Weighted cluster bounds for the t–J model on a two-dimensional net with triangles, 8-rings and three sites per cell at n = 1/3

Spin-½ electrons move on an infinite two-dimensional lattice with sites A, B and C in each cell, and the operators c are projected so that no site is doubly occupied. Each cell's bonds, with the far end's cell offset in brackets, are of five types:
  α: A–C
  β: B–C
  γ: B–C(1,0), C–B(1,0)
  δ: C–C(1,0)
  ζ: A–A(1,1)
Coordination numbers are 3 for A and B, and 6 for C.

  H = Σ_bonds [−t T_ij + J(S_i·S_j − (1/4) n_i n_j)],

with T_ij = Σ_σ (c†_iσ c_jσ + h.c.), n_i = n_i↑ + n_i↓ and S_i the spin at i. Here t = −1 and J = 0.3. There are n = 1/3 electrons per site, or 1 per cell, and e is the ground-state energy per site. How well do clusters of 2 to 10 sites bound e from below?

Bounds are rounded outwards (lower ones down, upper ones up), and levels are rounded down unless marked “about”. Unless stated otherwise, gaps and percentages come from the printed numbers.

Single bonds. Sharing each site's terms equally among its bonds writes H − μ Σ n_i, with μ = −4, as a sum of two-site operators h.
  α, 1 per cell (1 = A, 2 = C): h = T_12 + 0.3 S_1·S_2 − 0.075 n_1 n_2 + (4/3) n_1 + (2/3) n_2. With N = 0 to 2 electrons the lowest levels are 0, 1 − (1/3)√10 ≥ −0.0541 and 1.7.
  β, 1 per cell (1 = B, 2 = C): the same h as α.
  γ, 2 per cell (1 = B, 2 = C): the same h as α.
  δ, 1 per cell (1 = C, 2 = C): h = T_12 + 0.3 S_1·S_2 − 0.075 n_1 n_2 + (2/3)(n_1 + n_2). The levels are 0, −1/3 and 31/30.
  ζ, 1 per cell (1 = A, 2 = A): h = T_12 + 0.3 S_1·S_2 − 0.075 n_1 n_2 + (4/3)(n_1 + n_2). The levels are 0, 1/3 and 71/30.
A cell has ⟨Σ n_i⟩ = 1, so e ≥ [−0.0541 − 0.0541 + 2 × (−0.0541) − 0.3334 + 0 − 4]/3 = −1.5166.

Upper bounds come from trial states. Uncorrelated sites, filled at random, have energy −1/60. A Fermi sea with one fixed spin direction on each site (a net spin of 0.17 per site) gives e ≤ −0.7098. Separate strips holding 5/6 of the bonds, in matrix-product states of bond dimension 50, give e ≤ −0.6676. A gap is the distance from a lower bound to −0.7098, relative to the energy −1/60 + 0.7098 ≈ 0.6931 gained over the uncorrelated sites.

Anderson's clusters. Averaging a ground state over the lattice's symmetries keeps its energy and gives equivalent terms equal means. So if a cluster operator h has the same total coefficient, for each type of term, as one cell of H − μ Σ n_i, then 3e − μ = ⟨h⟩, which is at least the lowest level λ of h over all sectors of particle number and Sᶻ. Each bound has its own best μ, and a cluster's means refer to a mixture of the lowest states of h with the right density. Several clusters (I, II, …) may share h, and then their λ add. In equal sharing, each of them counts once for every symmetric copy that it has per cell. The table gives the lower bound on e when each total is shared equally, and when the shares are optimized. Sites are named by position, so B10 is site B of cell (1,0).
row | sites | shape | bonds | largest sector | equal weights | optimized | gap | seconds
(a) | B00 C00 C10; A00 C00 A11 | triangle; path | 1β 1γ 1δ; 1α 1ζ | 6 | −1.1085 | −0.9880 | 40% | <0.1
(b) | A00 B00 C00 C10; A00 B00 C00 A11 | triangle, one dangling site; path | 1α 1β 1γ 1δ; 1α 1β 1ζ | 12 | −1.2431 | −0.9789 | 39% | 0.2
(c) | A00 B00 C00 C10; A00 A11 C11 A22 | triangle, one dangling site; star | 1α 1β 1γ 1δ; 1α 2ζ | 12 | −1.0647 | −0.9475 | 34% | 0.2
(d) | A00 B00 C00 C10 A11 | triangle, two dangling sites | 1α 1β 1γ 1δ 1ζ | 30 | −1.0021 | −0.9587 | 36% | 0.1
(e) | A00 B00 C00 B10 C10 A11 | two triangles, two dangling sites | 1α 2β 2γ 1δ 1ζ | 90 | −0.9542 | −0.9051 | 28% | 0.2
(f) | A00 C01 A11 B11 C11 C21 | two triangles, two dangling sites | 1α 1β 2γ 2δ 1ζ | 90 | −0.9666 | −0.9405 | 33% | 0.1
(g) | A00 B01 C01 A11 B11 C11 C21 | three triangles, two dangling sites | 1α 2β 3γ 2δ 1ζ | 210 | −0.9395 | −0.8861 | 25% | 0.4
(h) | A00 C01 A11 B11 C11 C21 A22 | two triangles, three dangling sites | 1α 1β 2γ 2δ 2ζ | 210 | −0.9575 | −0.8993 | 27% | 0.2
(i) | A00 B01 C01 A11 B11 C11 B21 C21 | four triangles, two dangling sites | 1α 3β 4γ 2δ 1ζ | 560 | −0.9109 | −0.8601 | 22% | 0.6
(j) | A00 B01 C01 A11 B11 C11 B21 C21 C31 | five triangles, two dangling sites | 1α 3β 5γ 3δ 1ζ | 1680 | −0.9155 | −0.8520 | 21% | 3
(k) | A00 B01 C01 A11 B11 C11 B21 C21 B31 C31 | six triangles, two dangling sites | 1α 4β 6γ 3δ 1ζ | 4200 | −0.9027 | −0.8511 | 20% | 23
(l) | C01 A10 B11 C11 A21 B21 C21 B31 C31 C41 | six triangles, two dangling sites | 1α 3β 6γ 4δ 1ζ | 4200 | −0.8895 | −0.8350 | 18% | 8
With equal weights (b), (h) and (j) each lose to some smaller cluster. Optimized, (g) with 7 sites beats every equal-weight row.

Number the sites as listed, from 1. Row (a) has bonds β 12, γ 13, δ 23 in I and α 12, ζ 13 in II. Its optimized weights, at μ = −2.14, round to
  h on I = T_12 + 2 T_13 + T_23 + 0.3 S_1·S_2 + 0.6 S_1·S_3 + 0.3 S_2·S_3 − 0.075 n_1 n_2 − 0.15 n_1 n_3 − 0.075 n_2 n_3 + 2.14 n_1 + 0.44 n_2 + 1.71 n_3.
  h on II = T_12 + T_13 + 0.3 S_1·S_2 + 0.3 S_1·S_3 − 0.075 n_1 n_2 − 0.075 n_1 n_3 + 1.82 n_1 + 0.32 n_3 − 0.01 n_2.
With 0, 1, 2, … electrons the lowest levels are about 0.00, −0.146, −0.146, 3.54 on I; 0.00, −0.678, −0.58, 1.68 on II. The proved minima give e ≥ [−0.1458 − 0.6783 − 2.14]/3 ≥ −0.9881. A separate certificate, not shown, has less rounded coefficients, and its own minima over all particle numbers give −0.9880.

Row (c) has bonds α 13, β 23, γ 24, δ 34 in I and α 23, ζ 12 24 in II. Its optimized weights, at μ = −2.25, round to
  h on I = 0.44 T_13 + T_23 + 2 T_24 + T_34 + 1.2 S_1·S_3 + 0.3 S_2·S_3 + 0.6 S_2·S_4 + 0.3 S_3·S_4 − 0.07 n_1 n_3 − 0.075 n_2 n_3 − 0.15 n_2 n_4 − 0.075 n_3 n_4 + 0.6 n_1 + 2.25 n_2 + 0.67 n_3 + 1.64 n_4.
  h on II = 0.56 T_23 + (T_12 + T_24)/2 − 0.9 S_2·S_3 + 0.3(S_1·S_2 + S_2·S_4)/2 − 0.005 n_2 n_3 − 0.075(n_1 n_2 + n_2 n_4)/2 + 0.3(n_1 + n_4)/2 + 1.35 n_2 − 0.06 n_3.
The levels are about 0.00, −0.176, −0.178, −0.179, 3.44 on I; 0.00, −0.416, −0.415, −0.27, 1.13 on II. The proved minima give e ≥ [−0.1791 − 0.4157 − 2.25]/3 ≥ −0.9483. A separate certificate with less rounded coefficients gives −0.9475.

Row (f) has bonds α 35, β 45, γ 24 46, δ 25 56, ζ 13. Its optimized weights, at μ = −1.56, round to
  h = T_35 + T_45 + 2(T_24 + T_46)/2 + (T_25 + T_56)/2 + T_13 + 0.3 S_3·S_5 + 0.3 S_4·S_5 + 0.6(S_2·S_4 + S_4·S_6)/2 + 0.3(S_2·S_5 + S_5·S_6)/2 + 0.3 S_1·S_3 − 0.075 n_3 n_5 − 0.075 n_4 n_5 − 0.15(n_2 n_4 + n_4 n_6)/2 − 0.075(n_2 n_5 + n_5 n_6)/2 − 0.075 n_1 n_3 + 0.24 n_1 + 1.32 n_3 + 1.56 n_4 + 0.93(n_2 + n_6)/2 + 0.63 n_5.
The levels are about 0.00, −0.76, −1.261, −1.21, −0.82, 0.98, 3.57. The proved minimum gives e ≥ [−1.2614 − 1.56]/3 ≥ −0.9405.

Row (i) has bonds α 46, β 23 56 78, γ 26 35 58 67, δ 36 68, ζ 14. In its certificate, at μ = −1.76, h is the sum over rows of the coefficient times the average of the operators.
operators | equal share | mean at equal shares (uncertified) | optimized coefficient, rounded
T_ij on β bonds, total 1:
  T_23, T_78 | 2/3 | −0.08 | 0.57
  T_56 | 1/3 | −0.05 | 0.43
T_ij on γ bonds, total 2:
  T_26, T_67 | 1/2 | −0.44 | 1.37
  T_35, T_58 | 1/2 | −0.62 | 0.63
S_i·S_j on β bonds, total 0.3:
  S_2·S_3, S_7·S_8 | 2/3 | 0.01 | 0.19
  S_5·S_6 | 1/3 | 0.02 | 0.11
n_i n_j on β bonds, total −0.075:
  n_2 n_3, n_7 n_8 | 2/3 | 0.05 | −0.13
  n_5 n_6 | 1/3 | 0.22 | 0.055
S_i·S_j on γ bonds, total 0.6:
  S_2·S_6, S_6·S_7 | 1/2 | −0.01 | −0.28
  S_3·S_5, S_5·S_8 | 1/2 | 0.004 | 0.88
n_i n_j on γ bonds, total −0.15:
  n_2 n_6, n_6 n_7 | 1/2 | 0.05 | 0.28
  n_3 n_5, n_5 n_8 | 1/2 | 0.02 | −0.43
n_i on A, total 1.76:
  n_1 | 1/2 | 0.32 | 0.65
  n_4 | 1/2 | 0.44 | 1.11
n_i on B, total 1.76:
  n_2, n_7 | 2/3 | 0.18 | 1
  n_5 | 1/3 | 0.41 | 0.76
n_i on C, total 1.76:
  n_3, n_8 | 2/3 | 0.29 | 0.67
  n_6 | 1/3 | 0.52 | 1.09
The terms that leave no choice add T_46 + (T_36 + T_68)/2 + T_14 + 0.3 S_4·S_6 − 0.075 n_4 n_6 + 0.3(S_3·S_6 + S_6·S_8)/2 − 0.075(n_3 n_6 + n_6 n_8)/2 + 0.3 S_1·S_4 − 0.075 n_1 n_4.
The levels are about 0.00, −0.77, −0.819, −0.821, −0.782, −0.50, 0.13, 1.43, 3.92. The proved minimum gives e ≥ [−0.8207 − 1.76]/3 ≥ −0.8603. A separate certificate with less rounded coefficients gives −0.8601. Equal weights let ⟨n_6⟩ exceed ⟨n_3⟩ by 0.23, and the optimum brings both to about 0.42.

Reweighting (i) gains 0.0508, or 25% of its gap at equal weights. By the unrounded bounds of separate runs, reweighting only n_i gives 71% of that gain, only n_i n_j gives 61%, only T_ij gives 28% and only S_i·S_j gives 4%. Reweighting all but n_i gives 75%, all but n_i n_j gives over 99%, all but T_ij gives 94% and all but S_i·S_j gives 99%.

The gap 0.1503 of (i) splits among the terms of H by the difference of their uncertified means:
term | coefficient per site | mean in the bound | in the best trial state | part of the gap
T_ij on β bonds | 1/3 | −0.1155 | −0.2873 | −0.0573
T_ij on γ bonds | 2/3 | −0.4689 | −0.3834 | 0.0570
T_ij on δ bonds | 1/3 | −0.3080 | −0.2085 | 0.0332
T_ij on ζ bonds | 1/3 | −0.6458 | −0.3507 | 0.0984
S_i·S_j on α bonds | 0.1 | −0.0614 | 0.0153 | 0.0077
S_i·S_j on γ bonds | 0.2 | −0.0017 | 0.0210 | 0.0045
S_i·S_j on δ bonds | 0.1 | 0.0137 | 0.0506 | 0.0037
S_i·S_j on ζ bonds | 0.1 | −0.0183 | 0.0114 | 0.0030
Seven smaller terms, not listed, make up 0.0001.

Result: −0.8350 ≤ e ≤ −0.7098, a gap of 18%. The lower bound comes from row (l), by a separate certificate that is not shown.